BeB⁸⁺ at a bond length of 0.25: bounding the electron's mean position along the axis from both sides by a moment bootstrap

An electron moves around two fixed nuclei on the z axis: A, of charge 5, at z = −0.125, and B, of charge 4, at z = 0.125. The boron nucleus is A, not B. The electron's distances are a from A and b from B. E is the ground-state energy. In atomic units, without the constant Coulomb energy between A and B,
  H = −∇²/2 + V, with V = −5/a − 4/b.
Take it as known from a trial state that E ≤ −28.4035. The trial state's other means are not bounds, however. The task is to bound the electron's mean position along the axis in the exact state, without a basis set.

Use the prolate spheroidal coordinates λ = 4(a + b) and μ = 4(a − b), and let p = λ² − μ², so that λ ≥ 1, −1 ≤ μ ≤ 1 and V = 8μ/p − 72λ/p. The lowest state is unique and has no nodes, so it is a function of λ and μ. With Δ = ∇²,
  |∇λ|² = 64(λ² − 1)/p, |∇μ|² = 64(1 − μ²)/p, ∇λ·∇μ = 0, Δλ = 128λ/p, Δμ = −128μ/p.
The quantity to bound is the mean of O = λμ/8. In the trial state, which comes from a large variational calculation, this mean is about −0.0248 (computed).

Let ψ be the lowest state, ⟨X⟩ the mean of X with weight |ψ|², and g = ∇ ln ψ. For any function f, ⟨f(H − E)⟩ = 0, which after integrating by parts reads
  ⟨f|g|²/2 + f(V − E) − Δf/4⟩ = 0.
For any vector field Y, integrating by parts gives
  ⟨Y·g + div Y/2⟩ = 0,
where div(h∇v) = ∇h·∇v + hΔv. Here Y and ∇f must stay bounded near the charges, have no jumps, and grow at most like a power, so that no boundary term is left. The bootstrap keeps a few of these identities, forgets that they come from a wave function, and allows any probability distribution of the configuration and of g that satisfies them. The bound is the most extreme mean of any allowed distribution. An identity that this distribution already satisfies can't improve it alone. One that it violates may not either, if other distributions tie with it. To prove a bound, add the identities with multipliers, so that f and Y become sums. Completing the square in g gives
  ⟨f(V − E) − Δf/4 + div Y/2 − |Y|²/(2f)⟩ ≤ 0, provided that f ≥ 0.
As f ≥ 0, this stays true with E raised to −28.4035. Call the function in these brackets U. Then if O + U ≥ C everywhere, ⟨O⟩ ≥ C, and if O − U ≤ C everywhere, ⟨O⟩ ≤ C. “Proved” means that this was verified rigorously for all configurations by Bernstein subdivision. Proved bounds are rounded outwards. Limits are for ε → 0⁺, and a vanishing probability can still add to a mean that is large there. The distributions are rounded, so they meet even the kept identities only to within about 3% of their terms.

Each round scans a list of 27 simple identities (26 for the upper bound) for single additions, taking each f with its matching Y. It also looks for groups, by adding all the identities up to some degree and, if they gain, dropping the least useful in turn. It sets aside additions that gain too little, are numerically doubtful, or would bring more than 6 new identities or 14 in all. Of the rest it keeps the one with the largest estimate of ln(old gap/new gap)/(n + 1), even if another has a better bound. Here n is the number of identities added, and the gap is to the trial state's mean of O. Any other additions shown are picked afterwards, and only if their bounds are worse and don't nearly tie. The tests on the distributions also come afterwards, and play no part in the choice.

First the lower bound. Start with (1) and (2):
  (1) f = 1: ⟨|g|²⟩/2 + 8⟨μ/p⟩ − 72⟨λ/p⟩ − E = 0.
  (2) Y = ∇λ: ⟨∇λ·g⟩ + 64⟨λ/p⟩ = 0.
No bound is found with these alone, so the search first adds (3):
  (3) f = λ: ⟨λ|g|²⟩/2 − 32⟨λ/p⟩ − 72⟨λ²/p⟩ + 8⟨λμ/p⟩ − E⟨λ⟩ = 0.
With f = 0.00441λ − 0.003 and Y = 0.005∇λ, ⟨O⟩ ≥ −0.45 is proved.

Round 1. Some of the candidate identities:
  (4) Y = λ∇μ: ⟨λ∇μ·g⟩ − 64⟨λμ/p⟩ = 0.
  (5) f = λμ²: ⟨λμ²|g|²⟩/2 − 32⟨λ/p⟩ + 64⟨λμ²/p⟩ − 72⟨λ²μ²/p⟩ + 8⟨λμ³/p⟩ − E⟨λμ²⟩ = 0.
  (6) Y = λμ²∇λ: ⟨λμ²∇λ·g⟩ + 96⟨λ²μ²/p⟩ − 32⟨μ²/p⟩ = 0.
  (7) Y = μ∇λ: ⟨μ∇λ·g⟩ + 64⟨λμ/p⟩ = 0.
  (8) Y = μ²∇λ: ⟨μ²∇λ·g⟩ + 64⟨λμ²/p⟩ = 0.
  (9) Y = μ∇μ: ⟨μ∇μ·g⟩ + 32⟨1/p⟩ − 96⟨μ²/p⟩ = 0.
Adding identities to those kept so far would give (computed):
  (4): ⟨O⟩ ≥ −0.35
  (5) and (6): ⟨O⟩ ≥ −0.17
  (7): no gain (meaning under about 1% of what is left to gain)
  (8): no gain
  (9): ⟨O⟩ ≥ −0.28
Keep (5) and (6). Leaving one of them out would give, for example (computed):
  (5) alone: ⟨O⟩ ≥ −0.28
  (6) alone: ⟨O⟩ ≥ −0.43
With f = 0.00006 + 0.0011λ + 0.006λμ² and Y = (0.003 + 0.0035λμ²)∇λ, ⟨O⟩ ≥ −0.179 is proved.

Round 2. Some of the candidate identities:
  (10) Y = λ∇λ: ⟨λ∇λ·g⟩ + 96⟨λ²/p⟩ − 32⟨1/p⟩ = 0.
  (11) f = μ: ⟨μ|g|²⟩/2 + 32⟨μ/p⟩ − 72⟨λμ/p⟩ + 8⟨μ²/p⟩ − E⟨μ⟩ = 0.
  (12) Y = ∇μ: ⟨∇μ·g⟩ − 64⟨μ/p⟩ = 0.
Adding identities to those kept so far would give (computed):
  (10): no gain
  (4), (7), (9), (10) and (11): ⟨O⟩ ≥ −0.084
  (12): ⟨O⟩ ≥ −0.164
Keep (4), (7), (9), (10) and (11). Leaving one of them out would give, for example (computed):
  (7), (9), (10) and (11) alone: ⟨O⟩ ≥ −0.127
  (4), (7), (9) and (11) alone: ⟨O⟩ ≥ −0.114
With f = 0.017 + 0.0072λ − 0.01μ + 0.001λμ² and Y = (0.0198 + 0.006λ − 0.004μ − 0.0009λμ²)∇λ + (0.0044λ − 0.01μ)∇μ, ⟨O⟩ ≥ −0.087 is proved.
The allowed distribution with the smallest ⟨O⟩ is about this one (computed), which no wave function has:
  probability 0.655 at λ = 1.75, μ = −0.42 (0.17 from A), with g = −0.929∇λ − 0.349∇μ
  probability 0.26 at λ = 1.49, μ = 0.66 (0.10 from B), with g = −1.17∇λ + 0.002∇μ
  probability 0.085 at λ = 1.58, μ = −1 (on the axis, 0.073 from A), with g = −0.797∇λ − 0.424∇μ
  probability 0.48ε at λ = 1/ε + 1, μ = −0.66 (far away, on the side of A), with g = −0.734∇λ − 0.576∇μ

Round 3. Some of the candidate identities, tested on this distribution with E = −28.4035:
  (13) f = λμ: ⟨λμ|g|²⟩/2 + 8⟨λμ²/p⟩ − 72⟨λ²μ/p⟩ − E⟨λμ⟩ = 0.
    Here the left side is −10.6 + 2.0 + 15.9 − 19.2 ≈ −11.9.
  (14) Y = λμ∇λ: ⟨λμ∇λ·g⟩ + 96⟨λ²μ/p⟩ − 32⟨μ/p⟩ = 0.
    Here the left side is 29.1 − 21.1 + 1.8 ≈ 9.8.
  (15) f = μ²: ⟨μ²|g|²⟩/2 − 32⟨1/p⟩ + 96⟨μ²/p⟩ − 72⟨λμ²/p⟩ + 8⟨μ³/p⟩ − E⟨μ²⟩ = 0.
    Here the left side is 7.5 − 13.7 + 15.4 − 18.3 − 0.3 + 8.9 ≈ −0.5.
  (8) as above.
    Here the left side is −15.0 + 16.3 ≈ 1.3.
  (12) as above.
    Here the left side is −4.16 + 3.58 ≈ −0.58.
Adding identities to those kept so far would give (computed):
  (13) and (14): ⟨O⟩ ≥ −0.056
  (8) and (15): ⟨O⟩ ≥ −0.083
  (12): ⟨O⟩ ≥ −0.082
Keep (13) and (14). Leaving one of them out would give, for example (computed):
  (13) alone: ⟨O⟩ ≥ −0.060
  (14) alone: ⟨O⟩ ≥ −0.065
With f = 0.0202 + 0.00643λ − 0.001μ − 0.0062λμ + 0.001λμ² and Y = (0.02054 + 0.006λ − 0.001μ − 0.004λμ + 0.0004λμ²)∇λ + (0.0054λ − 0.009μ)∇μ, ⟨O⟩ ≥ −0.057 is proved.
The allowed distribution with the smallest ⟨O⟩ is about this one (computed), which no wave function has:
  probability 0.61 at λ = 1.58, μ = −0.18 (0.18 from A), with g = −0.969∇λ − 0.314∇μ
  probability 0.21 at λ = 1.83, μ = −1 (on the axis, 0.10 from A), with g = −0.879∇λ − 0.409∇μ
  probability 0.18 at λ = 1.64, μ = 0.77 (0.11 from B), with g = −1.08∇λ − 0.083∇μ
  probability 0.36ε at λ = 1/ε + 1, μ = −0.42 (far away, on the side of A), with g = −0.842∇λ − 0.586∇μ
  probability 0.026ε at λ = 1/ε + 1, μ = 1 (far away, on the axis, on the side of B), with g = −1.95∇λ − 4.39∇μ

Round 4. Some of the candidate identities, tested on this distribution with E = −28.4035:
  (16) f = λ³: ⟨λ³|g|²⟩/2 + 96⟨λ/p⟩ − 192⟨λ³/p⟩ − 72⟨λ⁴/p⟩ + 8⟨λ³μ/p⟩ − E⟨λ³⟩ = 0.
    Here the left side tends to +∞.
  (17) Y = λ³∇λ: ⟨λ³∇λ·g⟩ + 160⟨λ⁴/p⟩ − 96⟨λ²/p⟩ = 0.
    Here the left side tends to −∞.
  (12) as above.
    Here the left side is −5.00 + 4.34 ≈ −0.66.
  (18) f = λ²: ⟨λ²|g|²⟩/2 + 32⟨1/p⟩ − 96⟨λ²/p⟩ − 72⟨λ³/p⟩ + 8⟨λ²μ/p⟩ − E⟨λ²⟩ = 0.
    Here the left side tends to +∞.
  (19) Y = λ²∇λ: ⟨λ²∇λ·g⟩ + 128⟨λ³/p⟩ − 64⟨λ/p⟩ = 0.
    Here the left side tends to −∞.
  (8) as above.
    Here the left side is −18.5 + 16.6 ≈ −1.9.
Adding identities to those kept so far would give (computed):
  (16) and (17): ⟨O⟩ ≥ −0.0404
  (12): ⟨O⟩ ≥ −0.0522
  (18) and (19): ⟨O⟩ ≥ −0.0396
  (8): ⟨O⟩ ≥ −0.0547
Keep (18) and (19). With f = 0.0501 + 0.0027λ − 0.004μ + 0.0002λ² − 0.0069λμ + 0.00053λμ² and Y = (0.042 + 0.005λ − 0.005μ − 0.00015λ² − 0.004λμ + 0.0003λμ²)∇λ + (0.007λ − 0.017μ)∇μ, ⟨O⟩ ≥ −0.0401 is proved.

Now the upper bound. Start with (1) and (2).
No bound is found with these alone, so the search first adds (3) and (9).
With f = 0.042 + 0.0045λ and Y = 0.043∇λ − 0.02μ∇μ, ⟨O⟩ ≤ 0.19 is proved.
The allowed distribution with the largest ⟨O⟩ is about this one (computed), which no wave function has:
  probability 0.57 at λ = 2.8, μ = 1 (on the axis, 0.23 from B), with g = −0.788∇λ + 0.366∇μ
  probability 0.43 at λ = 1.27, μ = −0.44 (0.10 from A), with g = −0.901∇λ − 0.18∇μ
  probability 0.079ε at λ = 1/ε + 1, μ = 1 (far away, on the axis, on the side of B), with g = 0

Round 1. Some of the candidate identities, tested on this distribution with E = −28.4035:
  (13) as above.
    Here the left side is 28.9 + 2.5 − 31.6 + 40.8 ≈ 40.6.
  (14) as above.
    Here the left side is −74.5 + 42.1 + 1.6 ≈ −30.8.
  (11) as above.
    Here the left side is 9.1 − 1.6 − 4.6 + 1.1 + 10.8 ≈ 14.8.
  (10) as above.
    Here the left side is −94 + 110 − 12 ≈ 4.
  (20) Y = λ²∇μ: ⟨λ²∇μ·g⟩ − 64⟨λ²μ/p⟩ = 0.
    Here the left side is −4.5 − 28.1 ≈ −32.6.
  (12) as above.
    Here the left side is −2.81 + 3.20 ≈ 0.39.
Adding identities to those kept so far would give (computed):
  (13) and (14): ⟨O⟩ ≤ 0.111
  (10) and (11): ⟨O⟩ ≤ 0.083
  (20): ⟨O⟩ ≤ 0.157
  (12): no gain
Keep (10) and (11). Leaving one of them out would give, for example (computed):
  (10) alone: no gain
  (11) alone: ⟨O⟩ ≤ 0.123
With f = 0.02 + 0.008λ + 0.007μ and Y = (0.023 + 0.005λ)∇λ − 0.011μ∇μ, ⟨O⟩ ≤ 0.088 is proved.

Round 2. Adding identities to those kept so far would give (computed):
  (16) and (17): ⟨O⟩ ≤ 0.030
  (4): no gain
  (20): ⟨O⟩ ≤ 0.081
  (13) and (14): ⟨O⟩ ≤ 0.033
  (12): no gain
Keep (16) and (17). Leaving one of them out would give, for example (computed):
  (16) alone: ⟨O⟩ ≤ 0.053
With f = 0.0554 − 0.01λ + 0.0102μ + 0.000531λ³ and Y = (0.04 − 0.006λ + 0.0005λ³)∇λ − 0.013μ∇μ, ⟨O⟩ ≤ 0.032 is proved.
The allowed distribution with the largest ⟨O⟩ is about this one (computed), which no wave function has:
  probability 0.48 at λ = 1.33, μ = −0.49 (0.11 from A), with g = −0.866∇λ − 0.17∇μ
  probability 0.25 at λ = 3.35, μ = 1 (on the axis, 0.29 from B), with g = −0.743∇λ + 0.25∇μ
  probability 0.16 at λ = 2.73, μ = −1 (on the axis, 0.22 from A), with g = −1.18∇λ − 0.453∇μ
  probability 0.11 at λ = 1.68, μ = 0.76 (0.12 from B), with g = −0.661∇λ + 0.202∇μ
  probability 1.4ε³ at λ = 1/ε + 1, μ = 0 (far away, in the midplane), with g = −0.942∇λ

Round 3. Some of the candidate identities, tested on this distribution with E = −28.4035:
  (4) as above.
    Here the left side is −3.00 + 8.18 ≈ 5.18.
  (12) as above.
    Here the left side is −2.33 + 7.48 ≈ 5.15.
  (21) f = λ²μ: ⟨λ²μ|g|²⟩/2 + 32⟨μ/p⟩ − 64⟨λ²μ/p⟩ − 72⟨λ³μ/p⟩ + 8⟨λ²μ²/p⟩ − E⟨λ²μ⟩ = 0.
    Here the left side is −6.0 − 3.7 + 5.0 − 16.5 + 5.4 + 40.7 ≈ 24.9.
  (22) Y = λ²μ∇λ: ⟨λ²μ∇λ·g⟩ + 128⟨λ³μ/p⟩ − 64⟨λμ/p⟩ = 0.
    Here the left side is −39.9 + 29.4 + 8.2 ≈ −2.3.
Adding identities to those kept so far would give (computed):
  (4): ⟨O⟩ ≤ 0.026
  (12): ⟨O⟩ ≤ 0.025
  (21) and (22): ⟨O⟩ ≤ 0.003
Keep (21) and (22). Leaving one of them out would give, for example (computed):
  (22) alone: no gain
  (21) alone: ⟨O⟩ ≤ 0.028
With f = 0.0384 − 0.0026λ + 0.0055μ + 0.00028λ³ + 0.00202λ²μ and Y = (0.0296 − 0.0003λ + 0.00025λ³ + 0.002λ²μ)∇λ − 0.0106μ∇μ, ⟨O⟩ ≤ 0.004 is proved.

Round 4. Some of the candidate identities:
  (23) Y = μ²∇μ: ⟨μ²∇μ·g⟩ + 64⟨μ/p⟩ − 128⟨μ³/p⟩ = 0.
Adding identities to those kept so far would give (computed):
  (23): ⟨O⟩ ≤ −0.0006
  (4) and (12): ⟨O⟩ ≤ −0.0036
  (12): ⟨O⟩ ≤ 0.0016
  (4): no gain
  (7): ⟨O⟩ ≤ −0.0005
Keep (4) and (12). With f = 0.04651 − 0.002λ + 0.0029μ + 0.00024λ³ + 0.00217λ²μ and Y = (0.0364 + 0.0005λ + 0.0002λ³ + 0.002λ²μ)∇λ + (0.008 − 0.005λ − 0.013μ)∇μ, ⟨O⟩ ≤ −0.002 is proved.

Together, −0.0401 ≤ ⟨O⟩ ≤ −0.002.